Handy–Bessis bounds for the potential 5/r − 0.25r + 2r² (five dimensions, ℓ = 0)

A particle in five dimensions has H = p² + V(r), with V = 5/r − 0.25r + 2r² and ħ = 2m = 1. Its angular momentum is ℓ = 0. Bound the lowest level of this sector, E₀.

Bounds, including derived ones, are rounded outwards (lower ones down, upper ones up). Widths and widening factors come from the printed numbers, and keep two significant digits.

The reduced radial function u obeys −u″ + Uu = Eu, with U = 2r⁻² + 5r⁻¹ − 0.25r + 2r², and vanishes at the origin like r². The lowest state has no node, so μₜ = ∫rᵗ Gu dr, with G = r², are the moments of a positive measure. For a test function Gh, (H − E)Gh = GR with
  R = −h″ − 4r⁻¹h′ + (2r² − 0.25r + 5r⁻¹ − E)h.
At E = E₀, ∫GRu dr = 0. Taking h = rᵗ gives
  2μₜ₊₂ − 0.25μₜ₊₁ − Eμₜ + 5μₜ₋₁ − t(t + 3)μₜ₋₂ = 0
With μ₀ = 1, in terms of E, μ₁ and μ₋₁,
  μ₂ = 0.5E + 0.125μ₁ − 2.5μ₋₁
  μ₃ = (−160 + 4E + μ₁ + 32Eμ₁ + 108μ₋₁)/64
  μ₄ = (2400 + 4E + 128E² − 1279μ₁ + 64Eμ₁ + 108μ₋₁ − 640Eμ₋₁)/512
  μ₅ = (2400 − 10236E + 256E² + 34305μ₁ + 96Eμ₁ + 1024E²μ₁ + 25708μ₋₁ + 2816Eμ₋₁)/4096

Their Hankel matrix must be positive, also when weighted by r⁻¹. For instance,
  μ₂ − μ₁² = 0.5E + 0.125μ₁ − 2.5μ₋₁ − μ₁² ≥ 0
  μ₁μ₃ − μ₂² = (−4E² − 40μ₁ − Eμ₁ + 40Eμ₋₁ + 8Eμ₁² + 37μ₁μ₋₁ − 100μ₋₁²)/16 ≥ 0
Where that fails, some h has R > 0, which the integral above forbids at E₀. At E = 9.3,
  h = r² − 6r + 9.4
  h′ = 2r − 6
  h″ = 2
  R = 2r⁴ − 12.25r³ + 11r² + 58.45r − 127.42 + 71r⁻¹
R is positive for r > 0, with minimum 0.57 at r ≈ 1.28. As h > 0 too, the local energy E + R/h exceeds E, and E₀ > 9.3 (Barta).
At E = 13,
  h = r⁴ − 9r³ + 27r² − 26r − 2.3
  h′ = 4r³ − 27r² + 54r − 26
  h″ = 12r² − 54r + 54
  R = 2r⁶ − 18.25r⁵ + 43.25r⁴ + 63.25r³ − 422.1r² + 635.575r − 370.1 + 92.5r⁻¹
R is positive for r > 0, with minimum 0.11 at r ≈ 2.19. Here h changes sign at r ≈ 2.54. Kept only where h < 0, so that hR < 0, the test function is a trial state of energy below E, so E₀ < 13.
The table has the best bounds found as more moments are used, each with an exactly checked h. Diagonalization guides the search for E. The interval's width is relative to the first excitation energy in this sector, E₁ − E₀ ≈ 5.27.

moments up to | matrix size | E₀ | width | seconds
r² | 2 | ≥ 6.6 | — | 0.02
r⁴ | 3 | ≥ 9.7 | — | 0.03
r⁶ | 4 | [9.8, 12.3] | 0.47 | 0.03
r⁸ | 5 | [10.46, 11.07] | 0.12 | 0.03
r¹⁰ | 6 | [10.769, 10.91] | 0.027 | 0.05
r¹² | 7 | [10.769, 10.806] | 0.0070 | 0.07
r¹⁴ | 8 | [10.7929, 10.8004] | 0.0014 | 0.08
r¹⁶ | 9 | [10.79643, 10.7975] | 2.0×10⁻⁴ | 0.1
r²⁰ | 11 | [10.796712, 10.796766] | 1.0×10⁻⁵ | 0.2
r²⁴ | 13 | [10.7967324, 10.79673393] | 2.9×10⁻⁷ | 0.2

With moments up to r¹⁰: leaving out the matrix weighted by r⁻¹ widens the interval to [2.2, 23.2], by a factor of 150. Any positive factor may multiply both the measure and the test function, which changes the recursion. With moments up to r¹⁰, and factors scaled to the diagonalized state's size:

factor | E₀ | width
exp(−0.7r) | [10.73, 10.818] | 0.017
exp(−2r) | [10.789, 10.827] | 0.0072
exp(−4r) | [10.791, 10.831] | 0.0076
exp(−0.2r²) | [10.781, 10.805] | 0.0046
exp(−0.5r²) | [10.79663, 10.79695] | 6.1×10⁻⁵
exp(−1.4r²) | ≤ 10.87 | —

With the factor exp(−0.5r²),
  R = −h″ + (2r − 4r⁻¹)h′ + (r² − 0.25r + 5 + 5r⁻¹ − E)h
  μₜ₊₂ − 0.25μₜ₊₁ + [(2t + 5) − E]μₜ + 5μₜ₋₁ − t(t + 3)μₜ₋₂ = 0
At E = 10.78,
  h = r⁴ − 5.1r³ + 2r² + 14.1r + 11.9
  h′ = 4r³ − 15.3r² + 4r + 14.1
  h″ = 12r² − 30.6r + 4
  R = r⁶ − 5.35r⁵ + 5.495r⁴ + 17.478r³ − 48.685r² + 45.527r − 18.282 + 3.1r⁻¹
R is positive for r > 0, with minimum 0.065 at r ≈ 1.33. Also h > 0, so E₀ > 10.78.
At E = 10.93,
  h = r² − 2.8r − 1
  h′ = 2r − 2.8
  h″ = 2
  R = r⁴ − 3.05r³ − 2.23r² + 16.254r − 18.07 + 6.2r⁻¹
R is positive for r > 0, with minimum 0.073 at r ≈ 0.885. Here h changes sign at r ≈ 3.12, so E₀ < 10.93.

moments up to | E₀ with this factor | width | seconds
r² | ≥ 10.1 | — | 0.02
r⁴ | [10.1, 10.90] | 0.15 | 0.03
r⁶ | [10.784, 10.88] | 0.018 | 0.04
r⁸ | [10.7921, 10.7982] | 0.0012 | 0.05
r¹⁰ | [10.79663, 10.79695] | 6.1×10⁻⁵ | 0.06
r¹² | [10.796725, 10.796739] | 2.7×10⁻⁶ | 0.08
r¹⁴ | [10.79673345, 10.79673395] | 9.5×10⁻⁸ | 0.08

Together, these bounds put E₀ in [10.79673345, 10.79673393].

Perturbation theory about the Coulomb potential −8/r, whose lowest state is r² exp(−2r), multiplies that state by 1 + h₁ + h₂ + …, with
  h₁ = (312r − 33r² − 16r³)/96
  h₂ = (846315r² − 216660r³ − 75270r⁴ + 12864r⁵ + 2560r⁶)/184320
Its partial sums, of the terms as rounded, compare with the best bounds on E₀ as follows.

order | energy term | sum | (sum − nearer bound)/(E₁ − E₀)
0 and 1 | 199/16 ≈ 12.44 | 12.44 | 0.31
2 | −7507/2048 ≈ −3.67 | 8.77 | −0.38
3 | ≈ 4.96 | 13.73 | 0.56
4 | ≈ −15.64 | −1.91 | −2.4
5 | ≈ 167.39 | 165.48 | 29

Let E* be the lowest level for ℓ = 1. With test functions r³ exp(−0.5r²) h,
  R = −h″ + (2r − 6r⁻¹)h′ + (r² − 0.25r + 7 + 5r⁻¹ − E)h
  μₜ₊₂ − 0.25μₜ₊₁ + [(2t + 7) − E]μₜ + 5μₜ₋₁ − t(t + 5)μₜ₋₂ = 0
  μ₂ = −7 + E + 0.25μ₁ − 5μ₋₁
  μ₃ = (−108 + 4E − 143μ₁ + 16Eμ₁ + 76μ₋₁)/16
  μ₄ = (5716 − 1148E + 64E² − 639μ₁ + 32Eμ₁ + 3596μ₋₁ − 320Eμ₋₁)/64
At E = 12.85,
  h = r⁴ − 4r³ − 5r² + 21.5r + 27.7
  h′ = 4r³ − 12r² − 10r + 21.5
  h″ = 12r² − 24r − 10
  R = r⁶ − 4.25r⁵ − 1.85r⁴ + 27.15r³ − 24.425r² − 18.7r + 15.455 + 9.5r⁻¹
R is positive for r > 0, with minimum 0.16 at r ≈ 1.50. Also h > 0, so E* > 12.85.
At E = 13.2,
  h = r² − 2.4r − 2
  h′ = 2r − 2.4
  h″ = 2
  R = r⁴ − 2.65r³ − 3.6r² + 15.58r − 13.6 + 4.4r⁻¹
R is positive for r > 0, with minimum 0.16 at r ≈ 1.97. Here h changes sign at r ≈ 3.05, so E* < 13.2.
Moments up to r¹⁴ put E* in [12.8881083, 12.88810888], and E* − E₀ in [2.09137437, 2.09137543].